Temple's bound by hand for the lowest S level of charges −1, −1, +4 with masses 8, 1, ∞

Particles 1, 2 and 3 have charges −1, −1, +4 and masses 8, 1, ∞, and move in continuous space. With ħ = 1,
H = p₁²/16 + p₂²/2 − 4/r₁ − 4/r₂ + 1/r₁₂,
where r₁ and r₂ are measured from particle 3.
The S sector has L = 0 and even parity. Its continuum starts at E∞ = −64, the 1s energy of the pair (1, 3). Enclose its lowest level E₁ with a single exponential, relative to the binding energy B = E∞ − E₁.

Bounds are rounded outwards (lower ones down, upper ones up). Gaps and the final percentages come from the printed numbers.

The next level. Removing the positive term 1/r₁₂ lowers the first levels to −72 (1s1s), −66 (1s2s) and −584/9 (1s3s). On 1s1s and 1s2s, r₁₂ has the matrix D ≈ [0.37884, −0.13888; −0.13888, 1.5010], and by Cauchy–Schwarz 1/r₁₂ is at least the operator that is D⁻¹ on them and 0 elsewhere (Bazley's projection). Adding D⁻¹ to their energies gives [−69.268, 0.253; 0.253, −65.310], with eigenvalues −69.284 and −65.294. 1s3s and the higher states stay put, so, rounding down, E₂ ≥ −65.3. With no level in between, (H − E₁)(H + 65.3) ≥ 0, which is Temple's E₁ ≥ ⟨H⟩ − σ²/(−65.3 − ⟨H⟩) for a state with ⟨H⟩ < −65.3 and variance σ².

An uncorrelated function. Take φ = exp(−32r₁ − 3r₂), with θᵢ the angle at particle i:
Hφ/φ = −68.5 − 1/r₂ + 1/r₁₂.
Here ⟨1/r₂⟩ = 3 and ⟨1/r₁₂⟩ ≈ 2.9578, so ⟨H⟩ ≈ −68.5000 − 3.0000 + 2.9578 = −68.5422, which rounds up to −68.542. Also ⟨1/r₁₂²⟩ ≈ 16.944, ⟨1/r₂²⟩ = 18 and ⟨1/(r₂r₁₂)⟩ = 19296/1225. The covariances of 1/r₂ and 1/r₁₂ are
[9.0000, 6.8784; 6.8784, 8.1954].
Weighted by the coefficients in Hφ/φ, the diagonal gives 9.000 + 8.195 and the cross terms −13.757, so σ² ≈ 3.438. Subtracting 3.438/3.242 gives −69.603 ≤ E₁ ≤ −68.542.

A correlated function. Take φ = exp(−32r₁ − 3.6r₂ + 0.45r₁₂):
Hφ/φ ≈ −70.5939 − 0.4/r₂ + 0.49375/r₁₂ + 1.8 cos θ₁ + 1.62 cos θ₂.
Here ⟨1/r₂⟩ ≈ 3.157, ⟨1/r₁₂⟩ ≈ 3.095, ⟨cos θ₁⟩ ≈ 0.1108 and ⟨cos θ₂⟩ ≈ 0.9846, so ⟨H⟩ ≈ −70.5939 − 1.2628 + 1.5282 + 0.1994 + 1.5951 = −68.534. The covariances of 1/r₂, 1/r₁₂, cos θ₁ and cos θ₂ are
[10.07, 7.483, 0.2338, −0.1109; 7.483, 8.846, −0.01142, −0.1015; 0.2338, −0.01142, 0.3301, −0.003172; −0.1109, −0.1015, −0.003172, 0.003872].
Weighted by the coefficients in Hφ/φ, the diagonal gives 1.61 + 2.16 + 1.07 + 0.01 and the cross terms −3.35, so σ² ≈ 1.50. Subtracting 1.50/3.234 gives −68.998 ≤ E₁ ≤ −68.534.

For scale, a separate calculation with 111 Hylleraas terms gives −68.54892 ≤ E₁ ≤ −68.54881, whose upper end gives B ≈ 4.55. These are several choices of exp(−αr₁ − βr₂ + γr₁₂), some tuned on a coarse grid:
choice | α, β, γ | E₁ ≤ | σ² | E₁ ≥ | gap/B
hydrogenic | 32, 4, 0 | −68.093 | 13.92 | −73.08 | 1.1
tuned for ⟨H⟩ at γ = 0 | 32, 3, 0 | −68.542 | 3.438 | −69.603 | 0.23
tuned for Temple at γ = 0 | 32, 3, 0 | −68.542 | 3.438 | −69.603 | 0.23
tuned for ⟨H⟩ | 32, 3.2, 0.15 | −68.545 | 2.28 | −69.248 | 0.15
tuned for Temple | 32, 3.6, 0.45 | −68.534 | 1.50 | −68.998 | 0.10
exact cusps | 32, 4, 8/9 | −68.504 | 4.13 | −69.80 | 0.28

One more term, ψ = (1 + t f) exp(−32r₁ − 3.6r₂ + 0.45r₁₂), with t chosen for the lower bound:
f | t | E₁ ≤ | σ² | E₁ ≥ | gap/B
r₁₂² | −0.19 | −68.4939 | 1.254 | −68.887 | 0.086
r₁r₂ cos θ₃ | 0.61 | −68.5409 | 0.828 | −68.797 | 0.056
r₂² | 0.28 | −68.5245 | 1.44 | −68.972 | 0.098
The table leaves out f = r₁₂, (r₁ − r₂)², r₁r₂, r₁, r₂ and (r₁₂ − r₂), each of which removes under 3% of the lower bound's error. For f = r₁r₂ cos θ₃, in Lehmann's form, E₁ ≥ −65.3 + ‖(H + 65.3)ψ‖²/⟨ψ|H + 65.3|ψ⟩ ≈ −65.3 − (11.957 − 2.0518t + 1.6719t²)/(3.2342 + 0.020775t − 0.019349t²), which at t = 0.61 is at least −68.797.

Measured from −68.54881, that function's upper bound is 0.17% of B higher and its lower bound 5.5% lower, against 76% without repulsion. Bazley's small matrix itself gives E₁ ≥ −69.29, which is 16% lower.